Barta and Temple with polynomials for a linear-plus-quadratic potential in a ball

(a) A particle in the unit ball, with ψ = 0 on the boundary, has H = −∇² + V with V = 20r + 2r² (ħ²/2m = 1). E₀ is its lowest energy. Enclose E₀.
(b) As in (a), with V = 30r + 2r².

Bounds are rounded outwards (lower ones down, upper ones up), the second level without V is rounded down, and energy variances are rounded up. Gaps and percentages come from the rounded numbers as printed.

(a) The ground state has no node, so work among radial states. Here ∇²ψ = ψ″ + 2ψ′/r, with weight r².

If ψ > 0 inside, Barta's inequality gives E₀ ≥ inf U, where U = Hψ/ψ.

For ψ = (1 − r)(1 − r/2) = 1 − 3r/2 + r²/2, Hψ = 3/r − 3 + 20r − 28r² + 7r³ + r⁴, and
  r(2 − r)(U − 52/3) = 6 − 104r/3 + 172r²/3 − 16r³ − 2r⁴ = (r − 1/3)²[(1 − r)(58/3 + 2r) + 191/9] + (49/9)(r − 11/21)² ≥ 0
so E₀ ≥ 52/3 > 17.33.

Without V the second level of this sector is 4π² > 39. As
  V = 20r + 2r² ≥ 0
H's second level is E₁ ≥ 39 = ρ. If E₁ ≥ ρ, then (H − E₀)(H − ρ) ≥ 0, so a state of mean energy η < ρ and variance σ² gives Temple's bounds η − σ²/(ρ − η) ≤ E₀ ≤ η.

For ψ = 1 − r/2 − 3r²/2 + r³, (H − 20)ψ = 1/r − 11 + 18r + 22r² − 51r³ + 17r⁴ + 2r⁵. Averaging over the normalized measure, ⟨rⁿ⟩ = 3/(n + 3). Then
  ‖ψ‖² = ⟨1 − r − 11r²/4 + 7r³/2 + 5r⁴/4 − 3r⁵ + r⁶⟩ = 1 − 3/4 − 33/20 + 7/4 + 15/28 − 9/8 + 1/3 = 79/840
  (ψ, (H − 20)ψ) = ⟨1/r − 23/2 + 22r + 61r²/2 − 100r³ + 55r⁴/2 + 92r⁵ − 155r⁶/2 + 14r⁷ + 2r⁸⟩ = 3/2 − 23/2 + 33/2 + 183/10 − 50 + 165/14 + 69/2 − 155/6 + 21/5 + 6/11 = −1/462
  ‖(H − 20)ψ‖² = ⟨1/r² − 22/r + 157 − 352r − 262r² + 1948r³ − 1722r⁴ − 1676r⁵ + 3421r⁶ − 1646r⁷ + 85r⁸ + 68r⁹ + 4r¹⁰⟩ = 3 − 33 + 157 − 264 − 786/5 + 974 − 738 − 1257/2 + 3421/3 − 2469/5 + 255/11 + 17 + 12/13 = 805/858
so η = 20 + (−1/462)/(79/840) = 17360/869 and σ² = (805/858)/(79/840) − (20/869)² < 9.98. Thus E₀ ≥ 17360/869 − 9.98/(39 − 17360/869) > 19.45.

So 19.45 ≤ E₀ ≤ 19.98, a gap of 5.1% of the kinetic energy (10.4). Numerically (uncertified) E₀ ≈ 19.911. On the same scale the lower bounds 17.33 and 19.45 miss it by 25% and 4.4%, and the upper by 0.66%.

(b) For ψ = (1 − r)(1 − r/2) = 1 − 3r/2 + r²/2, Hψ = 3/r − 3 + 30r − 43r² + 12r³ + r⁴, and
  r(2 − r)(U − 125/6) = 6 − 125r/3 + 485r²/6 − 26r³ − 2r⁴ = (r − 1/3)²[(1 − r)(88/3 + 2r) + 3/2] + 32(r − 61/216)² + 16/729 ≥ 0
so E₀ ≥ 125/6 > 20.83.

As
  V = 30r + 2r² ≥ 0
H's second level is E₁ ≥ 39 = ρ.

For ψ = 1 − r/2 − 3r²/2 + r³, (H − 25)ψ = 1/r − 16 + 61r/2 + 49r²/2 − 71r³ + 27r⁴ + 2r⁵. Averaging over the normalized measure, ⟨rⁿ⟩ = 3/(n + 3). Then
  ‖ψ‖² = ⟨1 − r − 11r²/4 + 7r³/2 + 5r⁴/4 − 3r⁵ + r⁶⟩ = 1 − 3/4 − 33/20 + 7/4 + 15/28 − 9/8 + 1/3 = 79/840
  (ψ, (H − 25)ψ) = ⟨1/r − 33/2 + 37r + 137r²/4 − 145r³ + 225r⁴/4 + 239r⁵/2 − 225r⁶/2 + 24r⁷ + 2r⁸⟩ = 3/2 − 33/2 + 111/4 + 411/20 − 145/2 + 675/28 + 717/16 − 75/2 + 36/5 + 6/11 = −43/1232
  ‖(H − 25)ψ‖² = ⟨1/r² − 32/r + 317 − 927r + 17r²/4 + 7641r³/2 − 18363r⁴/4 − 1896r⁵ + 6486r⁶ − 3736r⁷ + 445r⁸ + 108r⁹ + 4r¹⁰⟩ = 3 − 48 + 317 − 2781/4 + 51/20 + 7641/4 − 55089/28 − 711 + 2162 − 5604/5 + 1335/11 + 27 + 12/13 = 1574/1001
so η = 25 + (−43/1232)/(79/840) = 42805/1738 and σ² = (1574/1001)/(79/840) − (645/1738)² < 16.6. Thus E₀ ≥ 42805/1738 − 16.6/(39 − 42805/1738) > 23.47.

So 23.47 ≤ E₀ ≤ 24.63, a gap of 11% of the kinetic energy (10.9). Numerically (uncertified) E₀ ≈ 24.339. On the same scale the lower bounds 20.83 and 23.47 miss it by 32% and 8.0%, and the upper by 2.7%.